A strict-correlation bound on the ground state of three electrons hopping on 10 sites of a simple cubic lattice

A finite lattice model has three spin-polarized electrons, at most one per site. The sites are A (0,1,0), B (0,2,0), C (0,0,1), D (0,1,1), E (0,2,1), F (0,0,2), G (0,1,2), H (0,2,2), J (0,1,3), K (0,1,4). The Coulomb pair energy 120/r is rounded to w = 120, 85, 60, 54, 42, 40, 38, 30, 29 at squared distances r² = 1, 2, 4, 5, 8, 9, 10, 16, 17. An attraction −w to each of E, F and K (−170 on the site itself) gives the rounded site energies v = A −169, B −191, C −218, D −245, E −262, F −278, G −265, H −234, J −259, K −262. With n_i counting the particles on site i, the Hamiltonian is Ĥ = T + Σ v_i n_i + W, where W is the total repulsion and T hops with amplitude −t = −30 along the bonds AB, AD, BE, CD, CF, DE, DG, EH, FG, GH, GJ, JK. E₀ is its lowest eigenvalue.

Bounds are rounded outwards (lower ones down, upper ones up). Gaps come from the printed numbers.

The pair energies are
    B  C   D   E   F   G   H   J   K
A 120 85 120  85  54  60  54  40  30
B     54  85 120  42  54  60  38  29
C        120  60 120  85  54  54  38
D            120  85 120  85  60  40
E                 54  85 120  54  38
F                    120  60  85  54
G                        120 120  60
H                             85  54
J                                120

Upper bounds. Without hopping, the best configuration (list of occupied sites) is EFK, with repulsion 54 + 38 + 54 = 146 and site energy −802, so E₀ ≤ −656. A trial vector from diagonalizing 120 states gives E₀ ≤ −738.03, with ⟨n⟩ = A 0.03, B 0.13, C 0.14, D 0.14, E 0.63, F 0.67, G 0.17, H 0.09, J 0.20, K 0.80. Gaps are relative to the 82.03 that hopping gains.

Lower bounds. For any potential u, Ĥ = (T + Σ (v_i + u_i) n_i) + (W − Σ u_i n_i). The first part describes free fermions, and is at least the sum of its lowest filled levels, which are rounded down here. The second is classical, and is at least its minimum over the 120 configurations.
1. Take u = 0. The filled levels sum to −334.76 − 297.42 − 290.32 = −922.50. The classical minimum is 121, at BCK. So E₀ ≥ −801.50 (gap 77%).
2. Take u = −v, which leaves bare hopping. The filled levels sum to −82.67 − 47.69 − 33.70 = −164.06. The classical minimum is 146 − 802 = −656, at EFK. So E₀ ≥ −820.06 (gap 100%).
3. Take the mean field of the trial occupations, Σ_{j≠i} w_ij ⟨n_j⟩, rounded and shifted: u = (66, 57, 90, 121, 31, 41, 139, 110, 122, 0). The filled levels sum to −269.44 − 259.56 − 249.21 = −778.21. The classical minimum is 193 − 322 = −129, at CHJ. So E₀ ≥ −907.21 (gap 206%).
4. Maximize over u, which is Kohn–Sham theory with the strictly correlated functional, and round: u = (7, 0, 31.5, 67.5, 34.5, 56.5, 88, 56.5, 64, 17). The filled levels sum to −277.22 − 260.70 − 248.31 = −786.23. The classical minimum is 150 − 112 = 38, at AGK (tied with BGK, CEJ, DFK, DHK, EFJ, EFK and FHK). So E₀ ≥ −748.23 (gap 12%).

Before u is rounded, mixtures of the free ground states and of the classical minima share one density, A 0.04, B 0.16, C 0.18, D 0.17, E 0.60, F 0.56, G 0.21, H 0.09, J 0.22, K 0.78 (uncertified; rounding makes them total 3.01). The determinant of the filled levels is itself a trial state, with energy at most −735.2. The gap of 10.20 has two sources: the trial vector lies 2.16 above step 4's sum of levels and 8.04 above its classical minimum. Eight of the vector's likeliest configurations are
configuration | repulsion W | Σu | W − Σu above its minimum | probability
EFK | 54 + 38 + 54 = 146 | 108 | 0 | 0.328
EGK | 85 + 38 + 60 = 183 | 139.5 | 5.5 | 0.083
EFJ | 54 + 54 + 85 = 193 | 155 | 0 | 0.081
CEK | 60 + 38 + 38 = 136 | 83 | 15 | 0.070
DFK | 85 + 40 + 54 = 179 | 141 | 0 | 0.069
BFK | 42 + 29 + 54 = 125 | 73.5 | 13.5 | 0.061
FHK | 60 + 54 + 54 = 168 | 130 | 0 | 0.048
BGK | 54 + 29 + 60 = 143 | 105 | 0 | 0.022

Changing the hopping, with u optimized anew and each gap relative to that hopping's gain:
t | E₀ ≥, with u = 0 | E₀ ≥, best u | E₀ ≤ | gap
2 | −685.9 | −656.548 | −656.479 | 14%
8 | −703.5 | −664.70 | −663.49 | 16%
20 | −754.3 | −704.09 | −697.65 | 15%
30 | −801.5 | −748.23 | −738.03 | 12%
80 | −1058.0 | −1001.77 | −984.03 | 5.4%
200 | −1704.3 | −1645.04 | −1623.85 | 2.2%